15 spin-polarized electrons on Haldane's sphere at 2l = 29 with V₁ and V₃ repulsion

N = 15 spin-polarized electrons share the 30 orbitals of one Landau level on a sphere, a finite shell with l = 29/2. That is one flux quantum below the value 2l = (7/3) N − 5 of Jain's ν = 3/7 state. With n_m the number of pairs of angular momentum 2l − m (m odd), and Haldane's pseudopotentials V_m as coefficients,
H = n₁ + 0.1 n₃.
Bound the ground-state energy E.

Bounds are rounded outwards (lower ones down, upper ones up), and the certificate's constant down. Gaps come from the printed numbers.

The 15 numbers n_m ≥ 0 sum to 105. Spread evenly over the pair states they give 15.04, the mean energy of all 1.6×10⁸ states. The occupations 011110000001111111000000011110 of the L_z orbitals give E ≤ 10.44. An unrestricted determinant (0.5 s) gives E ≤ 9.95. Gaps to the best upper bound are given as shares of the 5.09 gained below that mean.

Minimizing ⟨H⟩ over mean n_m, under conditions that every state obeys, bounds E from below. The rank-k density multipole has the square G_k = 15 + 2 Σ R_k(m) n_m ≥ 0, where the 6j symbol in R_k(m) = 30(−1)^m{29/2 29/2 29−m; 29/2 29/2 k} makes it a polynomial in x = (29 − m)(30 − m)/449.5 − 1: R₁ = x, R₂ = (2697 x² + 6 x − 899)/1792.
The G_k with k ≤ 2 leave the bound at the trivial 0.
With G₁, …, G₃ alone, the minimum 2.05 has n₃ ≈ 20.59, n₅ ≈ 35.35, n₁₅ ≈ 9.42 and n₁₇ ≈ 39.64, where R₃ ≈ −0.400, −0.415, 0.425, 0.288 and G₁ = G₂ = G₃ = 0. Dually, with rounded multipliers, every V_m ≥ 0.0551 + 0.1814 R₁ + 0.1854 R₂ + 0.1310 R₃, and Σ R_k n_m ≥ −7.5, so E ≥ 105·0.0551 − 7.5·0.4978 ≥ 2.05.
With G₁, …, G₄ alone, the minimum 3.20 has n₃ ≈ 32.05, n₅ ≈ 13.69, n₁₃ ≈ 46.18, n₁₅ ≈ 2.66 and n₂₉ ≈ 10.43, where R₄ ≈ −0.391, −0.006, −0.096, −0.335, 1.000 and G₁ = G₂ = G₃ = G₄ = 0. Dually, again with rounded multipliers, every V_m ≥ 0.0786 + 0.2093 R₁ + 0.2380 R₂ + 0.1672 R₃ + 0.0598 R₄, so E ≥ 105·0.0786 − 7.5·0.6743 ≥ 3.19.
With G₁, …, G₅ alone, the minimum 3.76 has n₁ ≈ 0.0735, n₃ ≈ 36.95, n₉ ≈ 11.76, n₁₁ ≈ 32.24, n₁₉ ≈ 3.55 and n₂₁ ≈ 20.43, where R₅ ≈ −0.391, −0.099, −0.105, −0.335, 0.422, 0.329 and G₁ = G₂ = G₃ = G₄ = G₅ = 0.
With G₁, …, G₁₀ alone, the minimum 3.81 has n₁ ≈ 0.133, n₃ ≈ 36.77, n₉ ≈ 13.70, n₁₁ ≈ 28.77, n₁₅ ≈ 3.35, n₁₉ ≈ 0.206 and n₂₁ ≈ 22.08, where R₉ ≈ −0.246, 0.007, −0.085, −0.245, 0.262, −0.325, −0.015 and G₁ = G₂ = G₃ = G₄ = G₅ = G₉ = 0.
Each row gives the bound, and the multipole that its minimum violates most, both from unrounded n_m.
conditions | E ≥ | gap | worst multipole | time
G_k, k ≤ 2 | 0.00 | 195% | G₃ = −82 | <1 ms
G_k, k ≤ 3 | 2.05 | 155% | G₄ = −42 | 1 ms
G_k, k ≤ 4 | 3.20 | 133% | G₁₁ = −41 | 2 ms
G_k, k ≤ 5 | 3.76 | 122% | G₁₃ = −19 | 3 ms
G_k, k ≤ 6 | 3.76 | 122% | G₁₃ = −19 | 3 ms
G_k, k ≤ 8 | 3.76 | 122% | G₁₃ = −19 | 4 ms
G_k, k ≤ 10 | 3.81 | 121% | G₁₃ = −21 | 5 ms
G_k, k ≤ 12 | 4.06 | 116% | G₁₃ = −20 | 7 ms
G_k, k ≤ 16 | 4.64 | 104% | all ≥ 0 | 20 ms

A rounded certificate for the full linear program subtracts
0.296 G₁ + 0.3393 G₂ + 0.2618 G₃ + 0.1348 G₄ + 0.038 G₅ + 0.0005 G₁₀ + 0.0297 G₁₁ + 0.0632 G₁₂ + 0.0789 G₁₃ + 0.0627 G₁₄ + 0.0275 G₁₅
from H, leaving the constant −19.98600 and pair energies ≥ 0.23443. So E ≥ 105·0.23443 − 19.98600 ≥ 4.62. The best trial state's excess of 5.33 over that sits, by unrounded values, in G₃ (23%), G₂ (17%), G₄ (17%), G₁₃ (8%), G₁₂ (8%) and G₁₄ (7%), with the other 20% in smaller terms. The unrounded certificate, which isn't printed, proves the stronger 4.64.

For cubic O, O†O + OO† has no three-body part, so it constrains the n_m too. Its positivity for O = a†a†a† (T1: 39 blocks up to 5×5, 80 ms) gives 6.22 (gap 73%). Adding O = a†a†a (T2: 43 blocks up to 15×15, 0.2 s) gives 7.29 (gap 52%). In all, 7.29 ≤ E ≤ 9.95, with the lower bound from the run with T2, whose own certificate isn't printed.

The mean n_m for m ≤ 19 at each optimum, and the structure factor from all the unrounded n_m (uncertified):
m | x | spread evenly | linear program | + T1, T2 | best trial
1 | 0.81 | 13.76 | 1.64 | 5.18 | 8.28
3 | 0.56 | 12.79 | 30.05 | 21.18 | 16.63
5 | 0.33 | 11.83 | 8.01 | 12.19 | 12.69
7 | 0.13 | 10.86 | 1.92 | 7.40 | 8.88
9 | −0.07 | 9.90 | 12.96 | 8.98 | 9.52
11 | −0.24 | 8.93 | 10.65 | 11.23 | 10.48
13 | −0.39 | 7.97 | 14.77 | 9.72 | 9.38
15 | −0.53 | 7.00 | 4.03 | 7.70 | 7.27
17 | −0.65 | 6.03 | 5.92 | 5.49 | 5.54
19 | −0.76 | 5.07 | 0 | 4.43 | 4.72
G_k/15 for k = 1, …, 12, linear program: 0, 0, 0, 0, 0, 1.78, 2.98, 1.10, 1.06, 0, 0, 0.
+ T1, T2: 0.00, 0.05, 0.13, 0.25, 0.48, 1.59, 1.57, 0.99, 0.69, 0.51, 0.36, 0.25.
Best trial: 0.07, 0.18, 0.31, 0.44, 0.56, 1.13, 1.16, 0.70, 0.64, 0.57, 0.49, 0.42.

Adding ⟨H⟩ ≤ 9.95 and extremizing each quantity proves that every ground state has 5.17 ≤ ⟨n₁⟩ ≤ 8.90, 10.56 ≤ ⟨n₃⟩ ≤ 22.17, 2.11 ≤ ⟨G₇⟩ ≤ 35.52 and G₁ ≤ 9.81. As L(L + 1) = 224.75 G₁, its angular momentum is L ≤ 91/2, out of a possible 225/2.